Onsager's lower bound for Bi⁴⁴⁺

Bi⁴⁴⁺ (yttrium-like bismuth) has 39 electrons and a fixed nucleus, with H = Σᵢ(−½∇ᵢ² − 83/rᵢ) + W (continuum, nonrelativistic, atomic units), where W sums 1/rᵢⱼ over 741 pairs. Bound its lowest energy E by replacing W with a one-electron potential.

Bounds are rounded outwards (lower ones down, upper ones up). Gaps and percentages come from the printed numbers.

The Hartree–Fock determinant [Kr] 4d³ ⁴F gives E ≤ −18812. Its repulsion, 3808, is a spherical Hartree energy of 4092 less X = 284 for exchange and self-interaction. Dropping W leaves hydrogenic shells with 2, 8, 18 and 11 electrons, so E ≥ −83²(2/2 + 8/8 + 18/18 + 11/32) ≥ −23036.

Smear each electron into a unit cloud ∝ exp(−|x − xᵢ|²/s²). By Newton's theorem two clouds repel by at most 1/rᵢⱼ, and the 39 clouds minus any screening charge σ have positive Coulomb energy, a square that we drop. If σ is a sum of Gaussians with charges q and radii a,

W ≥ Σᵢu(rᵢ) − D,  u(r) = Σq erf(r/√(a² + s²))/r − 1/(√(2π)s),  D = ΣΣqq′/√(π(a² + a′²)).

The electrons are now independent, so E is at least the sum of the 39 lowest levels of −½∇² − 83/r + u, less D. One Gaussian, with q = 34.5, a = 0.13 and s = 0.041, makes u = 34.5 erf(r/√0.018581)/r − 1/(0.041√(2π)) and D = 34.5²/(0.13√(2π)) ≤ 3652.63. Sturm counts bound the levels from below, per electron: 1s² −3170.85, 2s² −612.92, 2p⁶ −605.59, 3s² −205.75, 3p⁶ −197.89, 3d¹⁰ −179.66, 4s² −106.90, 4p⁶ −103.34, 4d³ −95.93, so E ≥ −15718.15 − 3652.63 ≥ −19371.

Mean radii run from 0.018 to 0.38, so let each electron take, at each r, the allowed s that makes u largest. Each row refits the parameters (the first four rows start from the later ones), and its gap is measured from −18812.

Gaussians in σ | total charge | allowed widths | E ≥ | gap | gap/X | seconds
1 | 34.5 | 0.041 | −19371 | 559 | 1.97 | 0.6
4 | 39.11 | 0.036 | −19266 | 454 | 1.60 | 0.6
4 | 39 | 0.023, 0.062 | −19146 | 334 | 1.18 | 0.6
4 | 39.07 | 0.02, 0.044, 0.1 | −19114 | 302 | 1.06 | 0.8
1 | 33.5 | all | −19257 | 445 | 1.57 | 0.4
2 | 37.1 | all | −19098 | 286 | 1.01 | 0.6
3 | 38.7 | all | −19081 | 269 | 0.947 | 1
4 | 38.9 | all | −19079 | 267 | 0.940 | 2

Of the first row's gap, more Gaussians alone remove 19%, free widths alone 20%, and both 52%.

With the single width 0.036, (q, a) = (0.91, 0.04), (5.2, 0.051), (16.7, 0.12), (16.3, 0.29) gives D ≤ 3842.59 and, per electron, the lower bounds 1s² −3134.75, 2s² −600.62, 2p⁶ −588.14, 3s² −204.02, 3p⁶ −196.18, 3d¹⁰ −178.92, 4s² −100.29, 4p⁶ −96.67, 4d³ −89.41, so E ≥ −15422.73 − 3842.59 ≥ −19266.

The last row's (q, a) = (1.6, 0.017), (6, 0.049), (16.8, 0.13), (14.5, 0.31) gives D ≤ 3963.60 (the unrounded sum of self-energies near 60.1, 293, 866, 271 and cross terms near 209, 231, 84.3, 819, 313, 818). At a few radii, with one term for each Gaussian and the smeared electron's self-energy last, adding the terms as rounded:

r | best s | u(r) | screened charge 83 − ru
0.01 | 0.012 | 81 + 132 + 145 + 53 − 33 = 378 | 79.2
0.02 | 0.015 | 63 + 126 + 144 + 53 − 27 = 359 | 75.8
0.05 | 0.024 | 31.5 + 96.6 + 136.8 + 52.2 − 16.6 = 300.5 | 68.0
0.1 | 0.038 | 16.0 + 58.6 + 118.2 + 50.7 − 10.5 = 233.0 | 59.7
0.2 | 0.067 | 8.0 + 30.0 + 79.5 + 45.5 − 6.0 = 157.0 | 51.6
0.5 | 0.18 | 3.20 + 12.00 + 33.55 + 27.59 − 2.22 = 74.12 | 45.9
1 | 0.43 | 1.60 + 5.99 + 16.77 + 14.39 − 0.93 = 37.82 | 45.2

Its lowest levels, beside those of the bare nucleus:

subshell | electrons | −83²/2n² | level ≥ | running sum
1s | 2 | −3445 | −3083.20 | −6166.40
2s | 2 | −861 | −591.87 | −7350.14
2p | 6 | −861 | −574.89 | −10799.48
3s | 2 | −383 | −200.73 | −11200.94
3p | 6 | −383 | −192.63 | −12356.72
3d | 10 | −383 | −177.40 | −14130.72
4s | 2 | −215 | −94.34 | −14319.40
4p | 6 | −215 | −90.66 | −14863.36
4d | 3 | −215 | −83.98 | −15115.30

So E ≥ −15115.30 − 3963.60 ≥ −19079, and the gap of 267 is 1.4% of the upper bound's size and 7.0% of the repulsion. Deleting each Gaussian in turn, without refitting, costs 54, 323, 941 and 277.

Evaluating each step in the determinant splits the gap (uncertified):

source | first row | last row
smearing | 258.5 | 117.3
square: clouds about their spherical mean | 194.5 | 146.8
square: that mean minus σ | 94.3 | 0.4
the rest: orbital relaxation, mesh and rounding | 11.7 | 2.5

The hole energy, u minus the potential of σ, stands in for exchange. Per electron:

orbital | ⟨r⟩ | s there | exchange | hole energy | ratio
1s | 0.018 | 0.014 | −29.2 | −44.6 | 1.5
2s | 0.077 | 0.032 | −12.0 | −20.9 | 1.7
2p | 0.065 | 0.028 | −11.9 | −23.2 | 1.9
3s | 0.19 | 0.064 | −5.88 | −10.7 | 1.8
3p | 0.18 | 0.061 | −5.74 | −11.3 | 2.0
3d | 0.16 | 0.055 | −5.52 | −12.0 | 2.2
4s | 0.38 | 0.13 | −2.77 | −5.47 | 2.0
4p | 0.37 | 0.13 | −2.50 | −5.60 | 2.2
4d | 0.36 | 0.13 | −2.54 | −5.73 | 2.3

Summed over the determinant's electrons, hole energies overshoot exchange by 31, 86, 108 and 34 in shells n = 1, 2, 3 and 4. The gap is 3.2 times the 4d orbital's binding energy, 82.2, far too coarse for ionization energies.